Lattice gas on the half-garnet lattice, with a hard core, V₃ and V₄

The infinite half-garnet lattice has sites (3,0,−2), (2,1,0), (−2,3,0), (0,2,1), (1,0,2), (0,−2,3), repeated with periods (4,4,4), (4,−4,4) and (−4,4,4), with metric R² = x² + y² + z². Each site has an occupation n = 0 or 1, and H = Σ V nᵢnⱼ, counting each pair once, with couplings labelled by symmetry class. No two particles may form a pair of class 1 or 2.

class | R² | example | pairs per site
1 | 6 | (2,1,0) to (0,2,1) | 2
2 | 20 | (2,1,0) to (−2,3,0) | 2
3 | 22 | (−2,3,0) to (1,0,2) | 2
4 | 38 | (6,3,0) to (1,0,2) | 4

Bound the least energy per site E₀ at each density θ from 0 to close packing, for (V₃, V₄) = (3, 2).

With spatial averages θ = ⟨n⟩ and P = ⟨nᵢnⱼ⟩, the energy per site is E = 2V₃P₃ + 4V₄P₄. An inequality that holds in every state of a small cluster can be averaged over all the cluster's symmetry images. That makes it a linear constraint on these moments in any configuration, periodic or not. Below, a, b, c, … are the values on a cluster's sites, in order, and brackets give the classes of their pairs. Coexisting domains of two structures attain the chord between their points (θ, E). Kanamori's method proves a chord to be E₀ by writing E minus the chord as a sum of nonnegative terms.

For (3, 2), E = 6P₃ + 8P₄. A search of periodic cells suggests these structures, with moments (θ, P₃, P₄):
I: the empty lattice; (0, 0, 0); E = 0
II: particles only where x ≡ 1 mod 4 (6-site cell, space group F222); (1/6, 0, 0); E = 0
III: particles only at (0,−2,−5), (3,0,−2), (−6,1,0), (6,3,0), (0,2,1), (−1,−4,2), (2,−1,4), (4,2,7), (1,0,10), with periods (8,0,−8), (0,8,−8), (8,8,8) (36-site cell, space group P3₁21); (1/4, 1/6, 0); E = 1
IV: particles only at (8,2,−7), (0,−2,−5), (0,6,−5), (3,0,−2), (11,0,−2), (−3,4,−2), (3,8,−2), (−6,−7,0), (−14,1,0), (0,−6,1), (−8,2,1), (0,2,1), (7,4,2), (−6,−1,4), (2,−1,4), (2,7,4), (−3,−4,6), (−2,3,8), (1,0,10), with periods (4,4,12), (−4,12,4), (20,4,−4) (72-site cell, space group C2); (19/72, 23/144, 1/16); E = 35/24

Chord I–II is exact, as E = 6P₃ + 8P₄ ≥ 0.
On the 6-site cluster a (3,0,−2), b (2,1,0), c (−2,3,0), d (0,2,1), e (1,0,2), f (0,−2,3) [ab, ae, bc, bd, be, cd, de, df, ef excluded; ad, bf, ce in class 3; ac, af, cf in 4], the integer N = a+b+c+d+e+f has ⟨N⟩ = 6θ and ⟨N²⟩ = 6θ + 6P₃ + 6P₄, so (N−1)(N−2) ≥ 0 gives L₁ = 1 − 6θ + 3P₃ + 3P₄ ≥ 0.
Chord II–III is exact, as E − (12θ − 2) = 2L₁ + 2P₄ ≥ 0.
On the triangle a (3,0,−2), b (−2,3,0), c (0,2,1) [bc excluded; ac in 3; ab in 4], (b+c−a)(b+c−a−1) ≥ 0 gives L₂ = θ − P₃ − P₄ ≥ 0.
On a (3,0,−2), b (4,2,−1), c (2,1,0), d (0,2,1), e (1,0,2) [ab, ac, ae, bc, bd, cd, ce, de excluded; ad, be in 3], N = a+b+c+d+e has ⟨N⟩ = 5θ and ⟨N²⟩ = 5θ + 4P₃, so (N−1)(N−2) ≥ 0 gives L₃ = 1 − 5θ + 2P₃ ≥ 0.
On a (−4,−2,−3), b (−3,−4,−2), c (−5,0,−2), d (−4,2,−1), e (0,2,1), f (−1,−4,2), g (1,0,2), k (0,−2,3), add these lines, whose means follow the arrows:
  −(a + b + c + d + e + f + g + k) → −8θ
  af + bk + ce + dg → 4P₄
Over 29 allowed states the least sum is −2, so L₄ = 1 − 4θ + 2P₄ ≥ 0.
Chord III–IV is not proved: E − (33θ − 53/7) = (4/7)L₂ + (23/7)L₃ + (30/7)L₄ ≥ 0 falls 9/28 short.
Also 2/7 − θ = (2/7)L₂ + (1/7)L₃ + (1/7)L₄, so close packing lies between 19/72 and 2/7.

So at chemical potential μ the ground state has θ = 1/6 for 0 < μ < 12. This leaves out the structures next to an unproved chord. A linear program at fixed θ also bounds E₀, starting from the range that the one-site moment leaves each term alone (Fréchet's inequalities). The table gives its bound at the θ of II, III and IV as larger clusters are admitted, and the worst gap there, relative to |E| = 35/24 of IV.

θ | 1/6 | 1/4 | 19/72 | gap
each term alone (Fréchet) | 0 | 0 | 0 | 100%
plus L on ≤ 3 sites | 0 | 0 | 0 | 100%
plus L on ≤ 5 sites | 0 | 3/4 | 23/24 | 34%
plus L on ≤ 6 sites | 0 | 1 | 7/6 | 20%
plus L on ≤ 8 sites | 0 | 1 | 11/9 | 16%

The searches whose results were kept took 0.4 s, with candidate clusters and inequalities already listed.